Quantum free energy of scalar vibrations on a three-dimensional net with coordination 4 and 6 at T = 1/4

The infinite net has sites A, B and C in each cell (r₁,r₂,r₃). The bonds are A–B, A–B(0,0,−1), A–C, A–C(0,1,0), A–C(0,0,−1), A–C(0,1,−1), B–C(1,0,0), B–C(1,0,−1) and their translates, where a bare letter means cell 0. Each site has one displacement u, with mass 4 on A, C and 1 on B and a pinning energy (1/2)u². Bonds have energy ½κ(u − u′)², with κ = 1 on every bond. With ħ and Boltzmann's constant 1, bound W, the excess of the quantum over the classical free energy per mode.

Bounds are rounded outwards (lower ones down, upper ones up), and the gaps between them come from the printed numbers.

W is the mean of g = T ln(sinh y/y), y = 2√x, over the eigenvalues x = ω² of D, the matrix of force constants with each row divided by the mass of its site. As a sum of T ln(1 + x/ν²) over Matsubara frequencies ν, g(x) has derivatives of alternating sign. The absolute entries of D map the site weights (1, 4, 1) to (19/4, 24, 19/4), at most 6 times as much, so x ≤ 6, and pinning gives x ≥ 1/4.

Each of the two sites A and C has four springs to mass 4 and two springs to mass 1, so Dᵢᵢ = 7/4 and (D²)ᵢᵢ = (7/4)² + 4×1/16 + 2×1/4 = 61/16.
Site B has four springs to mass 4, so Dᵢᵢ = 5 and (D²)ᵢᵢ = 5² + 4×1/4 = 26.

For k = 0, 1, …, the moments mₖ = ⟨xᵏ⟩ begin 1, 17/6, 269/24, 5075/96, 103037/384, 717489/512, 45483881/6144. The means of (6 − x)xᵏ begin 19/6, 139/24, 1381/96, 18763/384, 106807/512, 6175327/6144. Those of (x − 1/4)xᵏ begin 31/12, 21/2, 801/16, 16327/64, 1024715/768, 21665707/3072, and with both factors 5, 207/16, 2897/64, 150829/768.

A Gauss, Radau or Lobatto rule replaces the spectrum by a few weighted nodes with the same moments up to order K, fixing none, one or both ends of x's range as nodes. The others are the roots of a polynomial that is orthogonal under the weight which vanishes at those ends. The rule integrates a Hermite interpolant of g, whose remainder has one sign, so rules with a node at 1/4 give lower bounds and the others upper bounds.
K = 1: Lobatto gives (38/69) g(1/4) + (31/69) g(6) ≈ 0.022 + 0.294, so W ≥ 0.316.
   Gauss gives g(17/6), so W ≤ 0.365.
K = 2: Radau gives (458/1419) g(1/4) + (961/1419) g(126/31) ≈ 0.0130 + 0.3292, so W ≥ 0.3422.
   Radau gives (722/951) g(139/76) + (229/951) g(6) ≈ 0.19210 + 0.15753, so W ≤ 0.3497.
K = 3: Lobatto gives 0.1787 g(1/4) + 0.6268 g(207/80) + (407/2093) g(6) ≈ 0.00721 + 0.21216 + 0.12721, so W ≥ 0.3465.
   Gauss, from the roots of 916x² − 6079x + 6957, gives 0.63118 g(1.4701) + 0.3688 g(5.166) ≈ 0.1323 + 0.2156, so W ≤ 0.3479.
K = 4: Radau, from the roots of 14652x² − 102433x + 132399, gives 0.05939 g(1/4) + 0.601880 g(1.71158) + 0.3387307 g(5.279482) ≈ 0.002397 + 0.143878 + 0.201300, so W ≥ 0.34757.
   Radau, from the roots of 4612x² − 27423x + 29204, gives 0.59162 g(1.3898) + 0.3042 g(4.556) + 0.10419 g(6) ≈ 0.11802 + 0.16155 + 0.06816, so W ≤ 0.34773.
K = 5: Lobatto, from the roots of 181092x² − 1217543x + 1510944, gives 0.04828599 g(1/4) + 0.5976387 g(1.641987) + 0.3097001 g(5.081352) + 0.04437523 g(6) ≈ 0.001949 + 0.137844 + 0.178787 + 0.029030, so W ≥ 0.347610.
   Gauss, from the roots of 1212x³ − 10237x² + 22765x − 13833, gives 0.2945626 g(1.015974) + 0.379789 g(2.11246) + 0.325648 g(5.31794) ≈ 0.044464 + 0.108586 + 0.194591, so W ≤ 0.347641.

Gaps are relative to the last row's midpoint, W ≈ 0.348.
K | W ≥ | W ≤ | gap/W
6 | 0.3476289 | 0.3476348 | 0.0017%
7 | 0.3476322 | 0.3476335 | 0.00037%
8 | 0.34763283 | 0.34763313 | 8.6×10⁻⁵%
These rules and 16 exact moments took 0.1 s. The Wigner–Kirkwood series begins 17/36 − 269/1080 + 145/486 − 103037/226800 ≈ 0.06719, with growing terms from the second on. Over a range of T, K = 8 gives:
T | W ≥ | W ≤
1 | 0.114430 | 0.114431
1/2 | 0.211790 | 0.211791
1/4 | 0.347632 | 0.347634
1/8 | 0.487843 | 0.487860
1/16 | 0.600389 | 0.600455

The derivatives of √x and ln x alternate too, so the K = 8 rules put the zero-point energy per mode at 0.79954 ≤ ⟨ω⟩/2 ≤ 0.79968. Applied to T ln(2 sinh y), which includes the classical T ln(ω/T), they give the whole free energy per mode, 0.79766 ≤ f ≤ 0.79795.